Casimir bounds for Mn₅Fe₂ as a pair of butterflies sharing a wing tip

Sites 1, 2, 4, 5, 6 are Mn³⁺ (s = 2); sites 3, 7 are Fe³⁺ (s = 5/2). H = Σ J Sᵢ·Sⱼ over 10 bonds (model values, cm⁻¹):
J = 20 on 1–4, 2–4, 4–5, 4–6
J = 10 on 1–3, 2–3, 5–7, 6–7
J = 6 on 1–2, 5–6
Bound E₀, the lowest of its 112,500 energies, by splitting H into solvable pieces.

Bounds are rounded outwards (lower ones down, upper ones up). Gaps, the slack and its shares come from the printed numbers.

If H is a sum of pieces, E₀ is at least the sum of their lowest eigenvalues. S(A) sums the spins on the sites A, so S(A)² = Σ s(s+1) + 2Σ Sᵢ·Sⱼ. Two such spins of sizes a and b, coupled to c (written a ⊗ b → c), have S(A)·S(B) = [c(c+1) − a(a+1) − b(b+1)]/2. Images are under the 8 symmetries generated by (5 6), (1 2) and (1 5)(2 6)(3 7).

Minimizing each bond, E₀ ≥ −2×6×2×(2 + 1) − 4×10×2×(5/2 + 1) − 4×20×2×(2 + 1) = −832. That would need S₄·S(1,2,5,6) = −4×6 = −24, below its minimum −18.

A star is a site with some of its neighbours. A linear program shares the couplings among stars:
  17 S₄·S(1,2,5,6) ≥ −17×2×(8 + 1) = −306
  3 S₁·S(2,3,4) ≥ −3×2×(13/2 + 1) = −45; likewise S₂·S(1,3,4), S₅·S(4,6,7) and S₆·S(4,5,7)
  7 S₃·S(1,2) ≥ −7×(5/2)×(4 + 1) = −87.5; likewise S₇·S(5,6)
Pairs in several pieces get their full J: 2×3 = 6 on 1–2; 7 + 3 = 10 on 1–3; 17 + 3 = 20 on 1–4 (and pairs equivalent by symmetry). So E₀ ≥ −306 − 4×45 − 2×87.5 = −661. No weights do better: ⟨Sᵢ·Sⱼ⟩ = −4.25 on 1–2, 5–6; −6.25 on 1–3, 2–3, 5–7, 6–7; −4.5 on 1–4, 2–4, 4–5, 4–6 obeys all such inequalities at this energy. But it makes S(1,2,3)² = 20.75 + 2×(−4.25 − 2×6.25) = −12.75, below its minimum 0.75.

Adding triangles:
  20 S₄·S(1,2,5,6) ≥ −20×2×(8 + 1) = −360
  3 S(1,2,3)² ≥ 3×(1/2)×(3/2) = 2.25; likewise S(5,6,7)²
  4 S₃·S(1,2) ≥ −4×(5/2)×(4 + 1) = −50; likewise S₇·S(5,6)
Pairs in several pieces get their full J: 6 + 4 = 10 on 1–3 (and pairs equivalent by symmetry). Subtract the squares' s(s+1) terms, 12×6 + 6×8.75 = 124.5. So E₀ ≥ −360 + 2×2.25 − 2×50 − 124.5 = −580. Bicliques such as S(1,2)·S(3,4) gain nothing.

S(A)², S(B)² and S(A)·S(B) commute, so mixed pieces are solvable too, bonded or not:
  20 S₄·S(1,2,5,6) ≥ −20×2×(8 + 1) = −360
  10 S₃·S(1,2) + 3 S(1,2)² is least at 5/2 ⊗ 4 → 3/2: 10×(−12.5) + 3×20 = −65 [2 images]
Subtract the squares' s(s+1) terms, 12×6 = 72. So E₀ ≥ −360 − 2×65 − 72 = −562.

Any state's mean energy bounds E₀ from above. A collinear state with 3, 4, 7 down frustrates 1–2, 5–6 and gives −4×80 − 4×50 + 2×24 = −472. In a coupled state Sᵢ acts as gᵢS(A) (projection theorem), with g = 1 at first. Joining A to B adds the energy K times the product S(A)·S(B), where K = Σ J gᵢgⱼ over the bonds between them:
  Align S(1,2,5,6) to 8: g = 1/4, inner bonds 2×6×4 = 48.
  Align S(3,4,7) to 7: g = 2/7 for s = 2 and 5/14 for s = 5/2.
  S(1,2,5,6) with S(3,4,7), 8 ⊗ 7 → 1: product (2 − 72 − 56)/2 = −63, K = 4×10×(1/4)×(5/14) + 4×20×(1/4)×(2/7) = 65/7, energy −585.
So E₀ ≤ 48 − 585 = −537, with S = 1.

method | certified E₀ | relative gap to −548.79
10 bonds | ≥ −832.00 | 52%
+ 29 stars | ≥ −661.00 | 20%
+ 4 triangles | ≥ −580.00 | 5.7%
+ 2 bicliques | ≥ −580.00 | 5.7%
3 pieces as above | ≥ −562.00 | 2.4%
SDP, ⟨O†O⟩ ≥ 0 for O linear in the spins (7 moments, <0.1 s) | ≥ −697.83 | 27%
SDP, O quadratic (61 moments, <0.1 s) | ≥ −549.26 | 0.086%
collinear | ≤ −472.00 | 14%
coupled | ≤ −537.00 | 2.1%
matrix-product state (17 multiplets kept, S = 1, 1 s) | ≤ −548.79 | 0

Uncertified ⟨Sᵢ·Sⱼ⟩, averaged over images, in the matrix-product state (coupled state in brackets): 4.00 (4.00) on 1–2, −6.06 (−5.63) on 1–3, −4.43 (−4.50) on 1–4. The last split's slack, −548.79 + 562 = 13.21, divides among its pieces by how far their means in that state (from unrounded correlations) exceed their minima:
piece | mean | minimum | share with images
10 S₃·S(1,2) + 3 S(1,2)² | −61.12 | −65 | 59%
20 S₄·S(1,2,5,6) | −354.55 | −360 | 41%